Rotational levels of ¹¹B¹²⁰Sn up to J = 80

For the ⁴Σ⁻ state of ¹¹B¹²⁰Sn, with electron spin ignored, let ρ = r/(2.186 Å) > 0 be the scaled bond length and z = 1 − 1/ρ. At rotational quantum number J, in cm⁻¹,

H_J = 0.3499(−d²/dρ² + J(J + 1)/ρ²) + V, V = 217400z² − 236000z³ − 231000z⁴ − 416000z⁵ + 5600000z⁶.

The constant B = 0.3499 belongs to the reduced mass 10.083 u. V was fitted to CCSD(T)/def2-TZVPP energies from 1.92 to 2.66 Å (rms error 3 cm⁻¹ about its unrounded minimum) and made to keep a single well outside that range; the rounded numbers define H_J.

Bound the lowest eigenvalue E(J) for J ≤ 80, and the rotational constant B₀ = 0.3499⟨1/ρ²⟩ of the J = 0 state. All claims are about this model, not about experiment.

Bounds, including the coefficients of linear ones, the range of B₀'s percentage change and any figure marked "at least", are rounded outwards (lower ones down, upper ones up). Gaps and percentages come from the printed numbers.

By Sturm's theorem V ≥ 158780(z − 0.00033)² − 0.07 for all z < 1. The right side is Kratzer's potential, 158780/ρ² − 317455.2/ρ + 158675.2. Its 1/ρ² term joins the centrifugal one, leaving a Coulomb problem at any J. With g = 158780/0.3499 = 453786.796 and n = ½ + √(g + (J + ½)²),

E(J) ≥ 158780·0.99967²·(1 − g/n²) − 0.07.

At J = 0, n = 674.137177 and E ≥ 235.3; at J = 80, n = 678.929839 and E ≥ 2464.3. The curve 158000z², also under V and with its own g = 451557.588, gives a lower bound β on the next level when n is raised by 1.

Trial functions ρ^p exp(−bρ) have rational moments. For J = 0 take p = 786.8 and b = 785, so that (1573.6 − k)⟨zᵏ⁺¹⟩ = (3.6 − 2k)⟨zᵏ⟩ + k⟨zᵏ⁻¹⟩ and ⟨z⟩ = 0.00229, ⟨z²⟩ = 0.000638217, ⟨z³⟩ = 2.75×10⁻⁶, ⟨z⁴⟩ = 1.21×10⁻⁶, ⟨z⁵⟩ = 3.60×10⁻⁹ and ⟨z⁶⟩ = 3.86×10⁻⁹. The kinetic energy is 0.3499·785²/1572.6 = 137.109 and ⟨V⟩ = 138.748 − 0.649 − 0.281 − 0.001 + 0.022. The sum ε, rounded up below, is an upper bound, and with the variance σ² Temple's lower bound is ε − σ²/(β − ε).

J | Kratzer's bound | p | b | ε | σ² | β | Temple's bound
0 | 235.3 | 786.8 | 785 | 274.95 | 87.6 | 703.1 | 274.74
20 | 381.7 | 786.35 | 784 | 421.22 | 87.6 | 848.9 | 421.01
40 | 805.4 | 783.9 | 780 | 844.98 | 88.7 | 1271 | 844.76
60 | 1502.0 | 781.45 | 775 | 1542.91 | 89.2 | 1964.9 | 1542.68
80 | 2464.3 | 777 | 767 | 2509.51 | 90.8 | 2923.5 | 2509.28

At J = 80 the gap between the bounds, relative to the rotational energy 2235, is 2.0% with Kratzer's curve (200 ms) and 0.010% with Temple's (70 ms, given β). Mixing in the powers ρ^(p−2) to ρ^(p+2) gives [2509.44533, 2509.44545], or 5.4×10⁻⁶% (4 ms, given β, p and b), and with ρ^(p−4) to ρ^(p+4) the gap is 4.5×10⁻⁸% (6 ms). Those nine functions give 274.894468 ≤ E(0) ≤ 274.894469, 421.166483 ≤ E(20) ≤ 421.166484, 844.920997 ≤ E(40) ≤ 844.920999, 1542.845496 ≤ E(60) ≤ 1542.845497 and 2509.445432 ≤ E(80) ≤ 2509.445433.

H_J is linear in λ = J(J + 1), so E is a minimum of linear functions and concave in λ. It lies above the chord from λ = 0 to 6480, and below the line given by the J = 0 trial function, whose ⟨1/ρ²⟩ is 1570²/(1573.6·1572.6). For all 81 values of J at once,

274.894 + 0.344838λ ≤ E(J) ≤ 274.95 + 0.348523λ.

At J = 40 (λ = 1640) this reads 840.42832 ≤ E ≤ 846.52772. The chord loses 4.5 there, against 40 for Kratzer's curve.

B₀ is the slope at λ = 0, so it lies between the slopes of the chords on either side. The operator is just as well defined for the unphysical λ = ±¼. Thirteen functions give E ≥ 274.807342906 at λ = −¼, E ≤ 274.894468946 at 0 and E ≥ 274.981594913 at ¼, so 0.34850386 ≤ B₀ ≤ 0.34850416. Zero-point motion thus changes the rotational constant of ¹¹B¹²⁰Sn by −0.3991% to −0.3989%. Dunham's first-order estimate, with ω = 2√(0.3499·217400) and a₁ = −236000/217400 − 2, is B + 3B²(1 + a₁)/ω = 0.34851133, too high by at least 7.1×10⁻⁶.

Concavity also makes the rigid rotor E(0) + B₀λ an upper bound. Its certified excess, beside the usual centrifugal estimate (0.3499²/217400)λ², is:

J | excess | estimate
20 | [0.09960, 0.09974] | 0.099341
40 | [1.51979, 1.52030] | 1.51466
60 | [7.5730, 7.5742] | 7.5438
80 | [23.7540, 23.7560] | 23.647

At J = 80 the estimate is too low by at least 0.10.

Gaps and ratios use the printed bounds unless stated. Intermediate decimals and uncertified values are each rounded from full precision.